The mean square radius and mean inverse radius of a muon around an exponentially smeared nucleus, for l = 0

One particle moves in the 3D continuum with H = −½∇² + V, where V = −1/r + (1/r + 5) exp(−10r). Its lowest state with angular momentum l = 0 is ψ, with energy E₀. Enclose the mean square radius ⟨r²⟩ and the mean inverse radius ⟨1/r⟩, using trial functions that are exp(−κr) times a polynomial of n terms. Bounds are rounded outwards. Widths are taken from the printed bounds; other table entries, intermediate steps and diagnostics use unrounded values.

The bound τ is rounded up, except where it multiplies another number. The table's energies E are rounded up too.

The exponential terms are positive, so V ≥ −1/r, and the second l = 0 level is at least that Coulomb problem's, β = −1/8.

Take the radial trial function φ = (1 + r)g, with g = exp(−4r/3). Averages over the density g²r² are [rᵏ exp(−μr)] = (256/27)(k + 2)!/(8/3 + μ)^(k + 3). Hφ = hg, with h = −2/(3r) + 7/9 − 8r/9 + (1/r + 6 + 5r) exp(−10r). The squared norm is 1 + 9/4 + 27/16 = 79/16, while [(1 + r)h] ≈ −8/9 + 1/9 − 1/8 − 3/2 + 64/1083 + 448/6859 + 3168/130321 + 0.003489360 ≈ −2.25057 and [h²] ≈ 1.11079. So E ≈ −0.45581, which before rounding leaves the variance σ² ≈ 0.017207. By Temple and Eckart, φ's angle to ψ has tan θ ≤ τ = σ/(β − E) = 0.13117/0.33081 ≈ 0.397.

A small angle alone does not bound an unbounded A. But expanding ⟨ψ|A|φ⟩ about either state shows that their means differ by at most τ(Δ + Δ_ψ), where Δ and Δ_ψ are the standard deviations of A in φ and ψ. For A = r², φ has ⟨A⟩ = 7749/2528 ≈ 3.065 and ⟨A²⟩ = 411885/20224, so Δ = 3.312. The gap limits ψ's spread: Aψ's excited part has the energy ½⟨A′²⟩, so Δ_ψ² ≤ ⟨A′²⟩/(2(β − E)) = 6.046⟨r²⟩. The unknown X = ⟨r²⟩ then obeys X ≤ 4.379 + 0.9750√X, so X ≤ 6.949. From below, A ≥ 0 is enough (Weinhold): ⟨A⟩ ≥ ⟨ψ|A|φ⟩²/3.065 ≥ (3.065 − 0.3965×3.312)²/(3.065(1 + τ²)) ≈ 0.8652.

For A = 1/r, φ has ⟨A⟩ = 214/237 ≈ 0.9030 and ⟨A²⟩ = 1040/711, so Δ = 0.8046. For l = 0, the kinetic energy T obeys T/2 − 1/r ≥ −1, so T ≤ 2(H + 1), and Hardy's 1/r² ≤ 8T gives Δ_ψ² ≤ 8.707 − ⟨A⟩² ≤ 2.933², with the lower bound found next. So ⟨A⟩ ≤ 0.9030 + 0.3965×(0.8046 + 2.933) ≈ 2.385. From below, A ≥ 0 is enough (Weinhold): ⟨A⟩ ≥ ⟨ψ|A|φ⟩²/0.9030 ≥ (0.9030 − 0.3965×0.8046)²/(0.9030(1 + τ²)) ≈ 0.3262.

Each row takes the round κ with the least τ, in a range set by a numerical estimate of ⟨r⟩, with round coefficients up to n = 2 and Ritz vectors beyond, all evaluated in exact rationals. The times leave out the search:
n | κ | ms | E | σ | τ | ⟨r²⟩ in φ | in ψ | ⟨1/r⟩ in φ | in ψ
1 | 2/3 | 0.5 | −0.427075 | 0.210 | 0.695 | 6.750 | [0.1, 20.7] | 0.6667 | [0.04, 3.24]
2 | 4/3 | 0.9 | −0.455811 | 0.131 | 0.397 | 3.065 | [0.86, 6.95] | 0.9030 | [0.32, 2.39]
3 | no smaller τ found | – | – | – | – | – | – | – | –
4 | 5/3 | 4 | −0.458784 | 0.0313 | 0.0939 | 3.380 | [2.68, 4.21] | 0.8982 | [0.74, 1.25]
6 | 7/4 | 9 | −0.459107 | 0.00880 | 0.0264 | 3.498 | [3.28, 3.74] | 0.8942 | [0.850, 0.991]
8 | 5/3 | 10 | −0.459115 | 0.00712 | 0.0214 | 3.506 | [3.32, 3.70] | 0.8940 | [0.858, 0.972]
12 | 6/5 | 19 | −0.459115 | 0.00702 | 0.0211 | 3.505 | [3.33, 3.70] | 0.8940 | [0.859, 0.971]

The last intervals are 11% and 12% of their middles wide. Finite differences (uncertified) give ⟨r²⟩ = 3.505 and ⟨1/r⟩ = 0.8940, and the rest of the spectrum from −0.12, so β keeps 99% of the gap. The worked φ's true tan θ is 0.068, against 0.40. For ⟨r²⟩, the true Δ_ψ is 4.18, against the last row's bound of 4.71.